Error bounds on the occupation of 6σg in quintet FeH₂

FeH₂ is linear, in the order H–Fe–H along z. It has Fe–H = 1.66 Å. Ĥ is the Coulomb Hamiltonian of 10 electrons (18 more are frozen) in 8 orbitals: 1δg³ 4σg² 3σu² 1πg² 5σg¹ of Hartree–Fock (ROHF) in def2-TZVP, and the virtual combination with the largest summed exchange integrals with them. Its rounded integrals define a finite-basis problem, not the continuum one. Energies are in mEh, with totals counted from E(ROHF) = −1263.555 Eh. The spin-averaged Fock levels are 1δg −562/−161, 4σg −467 (59% on H), 3σu −379 (100% on H), 1πg −186 (100% on Fe), 5σg −183 (99% on Fe) and 6σg 2393. Percentages are uncertified weights of orbitals on sets of like atoms and, below, of vectors in excitations i → a of the ROHF determinant (only the largest are listed).

ψ is the lowest of 40 ⁵Ag states (in D₂h), and A is the occupation of 6σg, the number of electrons in that orbital. Operators are projected on these states. Enclose ⟨A⟩ in ψ from the means E, a and standard deviations σ, Δ of Ĥ, A in trial states φ: Ritz vectors in the Hartree–Fock determinant's Krylov spaces. A sharp floor under the second level may be used. Bounds are rounded outwards. Widths are taken from the printed bounds; other table entries, intermediate steps and diagnostics use unrounded values.

As an exception, ratios quoted in the text come from the printed numbers. Bounds on sin θ are rounded up, and the worst-case cos θ down.

The one-electron matrix of A has the rounded eigenvalues 0 (×7), 1. Filling the unrounded ones from either end with 7 up spins and 3 down spins gives A₋ = 0 ≤ A ≤ A₊ = 2. The determinant is an eigenstate of A, with Δ = 0, and its σ² = 74.1² is 49% 4σg → 6σg, 18% 4σg 5σg → 6σg² and 12% 1δg² → 6σg². The second ⁵Ag level (99.7% 1δg → 5σg), rounded down, is β = 17. A verified Cholesky factorization of Ĥ − β plus a rank-one term proves that only ψ lies below it (this step needs the whole matrix, and is not timed below).

Write ψ = φ cos θ + χ sin θ, with χ ⊥ φ. Any admixture of levels above β adds to the spread of φ's energy, so (Temple, Eckart) tan θ ≤ σ/(β − E), which for Krylov 4 is 7.555/(17 + 1.6): at worst, sin θ = 0.378 and cos θ = 0.9258. If B ⪰ 0 has mean b in φ, Cauchy–Schwarz gives ⟨B⟩ ≥ ⟨ψ|B|φ⟩²/b ≥ (b cos θ − Δ sin θ)²/b for a positive bracket (Weinhold). Here a = 0.001 and Δ = 0.02794. For B = A the bracket is 0.001×0.9258 − 0.02794×0.378 = −0.010, which adds nothing to A₋. For B = 2 − A the bracket is 1.999×0.9258 − 0.02794×0.378 = 1.840, so ⟨A⟩ ≤ 2 − 1.840²/1.999 ≈ 0.31.

The same steps for each trial state, with the milliseconds taken to find it, give:
φ | dimension | ms | E | σ | a | Δ | sin θ ≤ | lower | upper
ROHF | 1 | <0.1 | 0.0 | 74.1 | 0.000 | 0 | 0.975 | A₋ | 1.91
Krylov 2 | 2 | 0.2 | −1.4 | 23.6 | 0.001 | 0.0290 | 0.790 | A₋ | 1.28
Krylov 4 | 4 | 0.3 | −1.6 | 7.56 | 0.001 | 0.0279 | 0.378 | A₋ | 0.31
Krylov 6 | 6 | 0.4 | −1.6 | 2.75 | 0.001 | 0.0292 | 0.147 | A₋ | 0.052
Krylov 8 | 8 | 0.5 | −1.6 | 0.115 | 0.00064 | 0.0291 | 0.00618 | 0.00033 | 0.00108

The width at Krylov 8 is 117% of 0.000639, the distance from ROHF's 0 to the uncertified true 0.000639.

Diagonalization (uncertified) gives E₀ = −1.62 and ⟨A⟩ = 0.000639, and locates the slack. For some of the trial states, the table compares the bound on sin θ that an exact E₀ would allow with the true value, and then shows what the error χ is made of and how much it changes ⟨A⟩:
φ | E − E₀ | Eckart's √((E − E₀)/(β − E₀)) | true sin θ | χ | unsigned cosine of χ and (A − a)φ | linear term, sin 2θ ⟨χ, Aφ⟩ | ⟨A⟩ − a
Krylov 4 | 0.066 | 0.060 | 0.013 | 99% singles | 0.054 | 4.0×10⁻⁵ | 4.6×10⁻⁵
Krylov 6 | 0.0019 | 0.011 | 0.00086 | 74% singles | 0.031 | −1.5×10⁻⁶ | −8.3×10⁻⁷

At Krylov 6, the bound on sin θ is 170 times the truth: it allows for an error only 18.6 above E₀, while the root-mean-square excitation is 3210. For Krylov 6, (A − a)φ is 51% doubles and χ mainly singles, and taking the two as parallel overstates the linear term 32-fold.

With Krylov 8's sin θ ≤ 0.00618, other observables are bounded too:
observable | range | ROHF | a | Δ | lower | upper
H–Fe midpoint density, the density of all electrons halfway between those nuclei, averaged over the 2 such bonds (in a₀⁻³) | [0.043, 0.303] | 0.1221 | 0.1231 | 0.0771 | 0.1221 | 0.1241
spatial extent, Σr² over the 10 active electrons, about the centre of nuclear charge (in a₀²) | [25, 60.7] | 55.688 | 55.612 | 2.77 | 55.576 | 55.647

Varying Fe–H, with new orbitals, Krylov 8 gives:
Fe–H | β − E | σ | sin θ ≤ | range | a | Δ | lower | upper
1.50 Å | 14 | 0.144 | 0.0104 | [0, 2] | 0.0012 | 0.0402 | 0.0005 | 0.0023
1.66 Å | 19 | 0.115 | 0.00618 | [0, 2] | 0.00064 | 0.0291 | 0.00033 | 0.00108
1.80 Å | 21 | 0.100 | 0.00475 | [0, 2] | 0.00039 | 0.0229 | 0.00020 | 0.00066